A one-dimensional complex A₆B with contact forces

The real line holds six bosons A of mass 2 and charge −1 and one particle B of mass 5 and charge 4. H = Σpᵢ²/2mᵢ + Σgᵢⱼδ(xᵢ − xⱼ) over 21 pairs (ħ = 1), with the charges' products g(AA) = 1 and g(AB) = −4. Is A₆B stable, and where is the bottom E of its spectrum?

Decimal bounds are rounded outwards (lower ones down, upper ones up). Percentages come from the printed bounds.

A pair of reduced mass μ has the cusp exp(−κ|x|), with κ = −μg: κ(AA) = −1 × 1 = −1 and κ(AB) = 4 × 10/7 = 40/7. So AB is bound at −½ × 40/7 × 4 = −80/7.

Hall–Post: the internal kinetic energy is the sum of the pairs' relative ones with weights (mᵢ + mⱼ)/17, and each weight divides that pair's energy. Dropping the AA repulsion leaves E ≥ −6 × (80/7)/(7/17) = −8160/49 ≥ −166.5307.

Barta: E is at least the least Hψ/ψ of any positive ψ. The product ψ of the 21 cusps cancels every δ, and decays in each gap at the rate a = Σκ of the pairs spanning it. With vᵢ = −∂ᵢ ln ψ/mᵢ, the four orderings up to reflection have
ordering | a | v | Hψ/ψ = −Σ½mv² | probability, rounded to sum to 1
AAAAAAB | 5/7, 24/7, 57/7, 104/7, 165/7, 240/7 | −5/14, −19/14, −33/14, −47/14, −61/14, −75/14, 48/7 | −25/196 − 361/196 − 1089/196 − 2209/196 − 3721/196 − 5625/196 − 5760/49 = −18035/98 | 0.0015
AAAAABA | 5/7, 24/7, 57/7, 104/7, 165/7, 5/7 | −5/14, −19/14, −33/14, −47/14, −61/14, 32/7, 5/14 | −25/196 − 361/196 − 1089/196 − 2209/196 − 3721/196 − 2560/49 − 25/196 = −8835/98 | 0.0706
AAAABAA | 5/7, 24/7, 57/7, 104/7, 24/7, 5/7 | −5/14, −19/14, −33/14, −47/14, 16/7, 19/14, 5/14 | −25/196 − 361/196 − 1089/196 − 2209/196 − 640/49 − 361/196 − 25/196 = −3315/98 | 0.4852
AAABAAA | 5/7, 24/7, 57/7, 57/7, 24/7, 5/7 | −5/14, −19/14, −33/14, 0, 33/14, 19/14, 5/14 | −25/196 − 361/196 − 1089/196 − 1089/196 − 361/196 − 25/196 = −1475/98 | 0.4427
The least value, in AAAAAAB, proves E ≥ −18035/98 ≥ −184.0307. The probabilities go as 1/Πa, halved for AAABAAA with no separate mirror image, and averaging with their unrounded values gives E ≤ −30365/1022 ≤ −29.7113.

The v need not be a gradient. Squaring ∂ᵢ + mᵢvᵢ proves E ≥ −max Σ½mv² whenever the separation speeds of two neighbours, before and after their exchange, add up to at least −2g: −2 for AA and 8 for AB. The optimum rounds to this, with v reversed and negated in mirror images.
ordering | v | Σ½mv²
AAAAAAB | 0, 0, −0.4, −1.4, −2.4, −3.4, 3.03 | 42.39225
AAAAABA | 0, −0.54, −1.54, −2.54, −3.54, 1.88, 3.45 | 42.3849
AAAABAA | −0.56, −1.56, −2.56, −3.56, 0.91, 3.49, 2.49 | 42.42485
AAABAAA | −1.53, −2.53, −3.53, 0, 3.53, 2.53, 1.53 | 42.4054
In AAAABAA, for instance, AA has 2 × (−1) = −2, AB has 4.47 + 3.53 = 8 with AAABAAA and BA has 2.58 + 5.42 = 8 with AAAAABA. Hence E ≥ −42.42485.

For an upper bound, let the rate in a gap depend freely on the two groups that it separates: a = 2.6 for A–A₅B, 25.2 for B–A₆, 6.7 for A₂–A₄B, 20.8 for AB–A₅, 11.4 for A₃–A₃B and 16.2 for A₂B–A₄.
ordering | probability | v | Σ½mv² | contacts Σga
AAAAAAB | 0.0161 | −1.3, −2.05, −2.35, −2.4, −2.3, −2.2, 5.04 | 90.81 | 2.6 + 6.7 + 11.4 + 16.2 + 20.8 − 100.8 = −43.1
AAAAABA | 0.1559 | −1.3, −2.05, −2.35, −2.4, −2.3, 3.64, 1.3 | 57.28 | 2.6 + 6.7 + 11.4 + 16.2 − 83.2 − 10.4 = −56.7
AAAABAA | 0.4841 | −1.3, −2.05, −2.35, −2.4, 1.9, 2.05, 1.3 | 32.09 | 2.6 + 6.7 + 11.4 − 64.8 − 26.8 + 2.6 = −68.3
AAABAAA | 0.3439 | −1.3, −2.05, −2.35, 0, 2.35, 2.05, 1.3 | 22.83 | 2.6 + 6.7 − 45.6 − 45.6 + 6.7 + 2.6 = −72.6
The unrounded entries give E ≤ −33.7863, and sums of 3, 8 and 24 such functions, which lack in–out correlation between identical particles, give −33.9199, −34.1651 and −34.2808 (1.2 s).

Against E ≤ −34.2808, relative gaps are 386% for Hall–Post, 437% for Barta and 24% for the unrounded v, whose bound is −42.4054 (20 ms). Dropping the AA repulsion lowers that to −73.785.

The same bound on the fragments gives thresholds of at least −38.8109 for A + A₅B, at least −34.2024 for A₂ + A₄B, at least −28.2980 for A₃ + A₃B, at least −20.8042 for A₂B + A₄, −80/7 for AB + A₅ and 0 for B + A₆. The upper bound is not below the value for A + A₅B, so stability is left open.